Classical spins with compass terms on the checkerboard lattice, with J₁, J₂, K₂ and J₃

The infinite checkerboard lattice consists of the integer points (x, y) with x + y odd, with metric R² = x² + y². Only symmetries that also keep the grid of points with x and y both even count. Each site has a classical unit vector S in three dimensions, and each pair of class 1 has the energy J₁ S·S′, each pair of class 2 has the energy J₂ S·S′ + K₂(n·S)(n·S′) and each pair of class 3 has the energy J₃ S·S′. For the separation (x, y) from S to S′, n is the shortest integer vector along (x, y, 0).

class | R² | example | pairs per site
1 | 2 | (1,0) to (0,1) | 2
2 | 4 | (−1,0) to (1,0) | 1
3 | 8 | (−1,0) to (1,2) | 2

Bound the ground-state energy per site, E₀, for (J₁, J₂, K₂, J₃) = (−3, −1, −1, 1), (6, 3, −1, −1), (−5, −3, 1, −1) and (−1, −1, −3, 1).

Decimal bounds are rounded outwards (lower ones down, upper ones up). Gaps come from the printed bounds.

The Luttinger–Tisza method relaxes |S| = 1 on every site to ⟨|S|²⟩ = 1 on average. The energy is then a quadratic form in Fourier modes, so E₀ ≥ min λ(k), where λ is the lowest eigenvalue of Λ = ½ Σ M e^(ik·r), summed over the separations r from one sublattice to another, with M the matrix of a bond S·MS′. Here k·r = ux + vy, and the sublattices are those of (0,1) and (1,0). The nonzero upper entries are
Λ(1x,1x) = Λ(1z,1z) = J₂ cos 2v + 2J₃ cos 2u cos 2v
Λ(1x,2x) = Λ(1y,2y) = Λ(1z,2z) = 2J₁ cos u cos v
Λ(1y,1y) = J₂ cos 2v + K₂ cos 2v + 2J₃ cos 2u cos 2v
Λ(2x,2x) = J₂ cos 2u + K₂ cos 2u + 2J₃ cos 2u cos 2v
Λ(2y,2y) = Λ(2z,2z) = J₂ cos 2u + 2J₃ cos 2u cos 2v

Symmetric points of the zone, with some exact eigenvalues, are:
k₁ = (0°, 0°): J₂ + 2J₃ − 2J₁, 2J₁ + J₂ + 2J₃, and four more
k₂ = (90°, 0°): −J₂ − K₂ − 2J₃, −J₂ − 2J₃ (×2), J₂ − 2J₃ (×2), J₂ + K₂ − 2J₃
k₃ = (90°, 90°): 2J₃ − J₂ − K₂ (×2), 2J₃ − J₂ (×4)

For (−3, −1, −1, 1), the largest singular value of M is 3 in class 1, 2 in class 2 and 1 in class 3, so term by term E₀ ≥ −2·3 − 2 − 2·1 = −10.
In floating point, λ = −5.5208, −4, 3 at the symmetric points. The least found is −5.5242, at k = (15.5°, 0°). A grid of N steps along each reciprocal period misses at most B(2π/N)²/8, where B sums bounds on Λ's second derivatives in those phases. With B = 11, the grids N = 8, 64, 8192 (refined only where needed, in interval arithmetic) have the least λ = −5.5208, −5.5241, −5.5242, and so prove E₀ ≥ −6.37, −5.538, −5.5243, in 0.3 s.
Coplanar spins with periods (2,0), (0,2), pointing along [736,−677,0] at (1,0); [677,−736,0] at (0,1), have energies per site, coupling by coupling, of (−5.97911, −1, −0.54168, 2) and E ≤ −5.5207. So −5.5243 ≤ E₀ ≤ −5.5207. Relative to the size of the upper bound, the gaps were 81% (terms) and 0.065% (Luttinger–Tisza).

For (6, 3, −1, −1), the largest singular value of M is 6 in class 1, 3 in class 2 and 1 in class 3, so term by term E₀ ≥ −2·6 − 3 − 2·1 = −17.
Here λ = −11.5104, −1, −5 at the symmetric points. The least found is −11.5104, at k₁. With B = 16, the grids N = 8, 64, 8192 each have the least λ = −11.5104, and so prove E₀ ≥ −12.8, −11.530, −11.5105.
Coplanar spins with periods (2,0), (0,2), pointing along [1443,−1384,0] at (1,0); [−1384,1443,0] at (0,1), have energies (−11.98955, 3, −0.52086, −2) and E ≤ −11.5104. So −11.5105 ≤ E₀ ≤ −11.5104. The gaps were 48% (terms) and 0.00087% (Luttinger–Tisza, all from the grid and rounding).

For (−5, −3, 1, −1), the largest singular value of M is 5 in class 1, 3 in class 2 and 1 in class 3, so term by term E₀ ≥ −2·5 − 3 − 2·1 = −15.
Here λ = −15, −1, 0 at the symmetric points. The least found is −15, at k₁.
Parallel spins along (0,0,1) have energies (−10, −3, 0, −2) and E = −15. So E₀ = −15.

For (−1, −1, −3, 1), the largest singular value of M is 1 in class 1, 4 in class 2 and 1 in class 3, so term by term E₀ ≥ −2·1 − 4 − 2·1 = −8.
Here λ = −3, −6, 3 at the symmetric points. The least found is −6, at k₂. With B = 13, the grids N = 8, 64, 8192 each have the least λ = −6, and so prove E₀ ≥ −7.1, −6.016, −6.0001.
Coplanar spins with periods (4,0), (0,4), pointing along [−1,0,0] at (1,0), (3,0); [0,1,0] at (0,1), (0,3); [0,−1,0] at (2,1), (2,3); [1,0,0] at (1,2), (3,2), have energies (0, −1, −3, −2) and E = −6. So −6.0001 ≤ E₀ ≤ −6. The gaps were 33% (terms) and 0.0017% (Luttinger–Tisza, all from the grid and rounding).